Gap between bands −2 and −1 in the continuum model of graphene twisted by 1.5°, with a sublattice mass

Write wave vectors in the basis of two unit moiré reciprocal vectors, the second 60° anticlockwise of the first, so that G has integer entries and K = (1/3, 1/3). In one valley and in meV, layer 1 has 450 σ·p + 15 σz with p = k + G + K, and layer 2 has 450 σ·p with p = k + G − K. Tunnelling from 2 to 1 is T = Σ (70 + 120 σ·n) exp(iq·r), over q = (−1/3, −1/3), (2/3, −1/3), (−1/3, 2/3), where n is q's direction turned anticlockwise by 90°. Number the bands in order as …, −1, 1, …, continuing from the bare cones. Bound Δ = min E₋₁(k) − max E₋₂(k).

Bounds, including those on ‖W‖ and |k| below, are rounded outwards (lower ones down, upper ones up). Percentages and bounds on Δ come from the printed numbers.

T is 70 times one sum of three phases on its diagonal, and 120 times two others off it, and the three sums' squared sizes add up to 9. So W, which is all of H but the kinetic term, has ‖W‖ ≤ 3√(70² + 120²) + 15 ≤ 432.

H has no lowest level, so a truncated matrix A gives no bound by itself. In the window |E| < 220, and for |k| ≤ 0.578, an omitted wave keeps a margin d = 450(|G ± K| − 0.578) − 432 − 220. If every d is positive, the omitted block of H − E has an inverse between ±1/d, even while W is being switched on. So by the Schur complement, with N states kept, bands −2 and −1 lie between levels N/2 − 1 and N/2 of A − R and the same levels of A + R, where R = Σ W|p⟩⟨p|W/d over the omitted states. A bound counts only if it falls inside the window. Where a coarse search puts the edges:

states | least d | E₋₂ at (1/6, 0), in A | certified | E₋₁ at Γ, in A | certified
24 | 450(√(7/3) − 0.578) − 652 ≈ −225 | −107.66 | no bound | −43.76 | no bound
48 | 450(√(13/3) − 0.578) − 652 ≈ 25 | −106.65 | [−159, 112] | −43.20 | [−124, 113]
108 | 450(√(25/3) − 0.578) − 652 ≈ 387 | −106.591 | [−106.593, −106.589] | −43.214 | [−43.216, −43.211]

In A, E₋₂ is too low with 24 or 48 states, and E₋₁ is too low with 24 states and too high with 48 states. Threefold rotations leave 1/3 of the zone, a polygon with corners Γ = (0, 0), M′ = (1/2, −1/2), M = (0, 1/2), K′ = (2/3, −1/3) and K = (1/3, 1/3).

k | bare cones | E₋₂ | E₋₁
Γ | −260, −260 | [−111.3, −111.2] | [−43.3, −43.2]
M′ | −130, −130 | [−173.6, −173.4] | [−16.7, −16.6]
K | −260, 0 | [−187.4, −187.2] | [−3.3, −3.2]
K′ | −260, 0 | [−187.2, −187.0] | [−6.9, −6.7]

A is affine in k. On a triangle, the top Ritz value of A + R in the centre's states up to band −2 is convex, and so greatest at a corner. Six triangles give E₋₂ ≤ −68.1:

corners | top Ritz value there
Γ, M, (1/6, 1/6) | −68.6, −164.5, −131.0
Γ, (1/3, −1/6), K | −68.1, −94.9, −160.7
Γ, M′, (1/3, −1/6) | −68.6, −164.5, −130.8
(1/6, 1/6), M, K | −131.9, −164.7, −178.4
(1/3, −1/6), M′, K′ | −131.8, −164.7, −178.1
(1/3, −1/6), K′, K | −114.0, −168.4, −138.7

For E₋₁, add to A − R a large multiple of the projector on the centre's states up to band −2. By its rank, the least eigenvalue is still at most the level that bounds E₋₁. That is concave, and so least at a corner. Six triangles give E₋₁ ≥ −74.9:

corners | least eigenvalue there
Γ, M, (1/6, 1/6) | −74.9, −34.4, −23.9
Γ, (1/3, −1/6), K | −67.6, −54.5, −48.8
Γ, M′, (1/3, −1/6) | −74.8, −34.5, −24.4
(1/6, 1/6), M, K | −27.0, −26.3, −12.8
(1/3, −1/6), M′, K′ | −27.5, −26.4, −16.4
(1/3, −1/6), K′, K | −34.8, −29.9, −57.7

Conversely, E₋₂ ≥ −104.663 at (7/64, 0), found by the bisection below, and E₋₁ ≤ −43.211 at Γ, so Δ ≤ 61.452. The slack is the distance to that, as a share of its size. Now bisect the worst cell repeatedly, each half keeping its parent's bound if that is better.

triangles | max E₋₂ ≤ | min E₋₁ ≥ | Δ ≥ | slack | time
6 + 6 | −68.1 | −74.9 | −6.8 | 111% | 0.2 s
24 + 24 | −102.6 | −48.0 | 54.6 | 11% | 1.2 s
100 + 100 | −104.650 | −43.216 | 61.434 | 0.029% | 4.9 s

So 61.434 ≤ Δ ≤ 61.452 meV. Discarding the cells whose bounds rule them out puts the maximum within 0.06 of (7/64, 0) and the minimum within 0.0091 of Γ, up to symmetry, so the gap is indirect.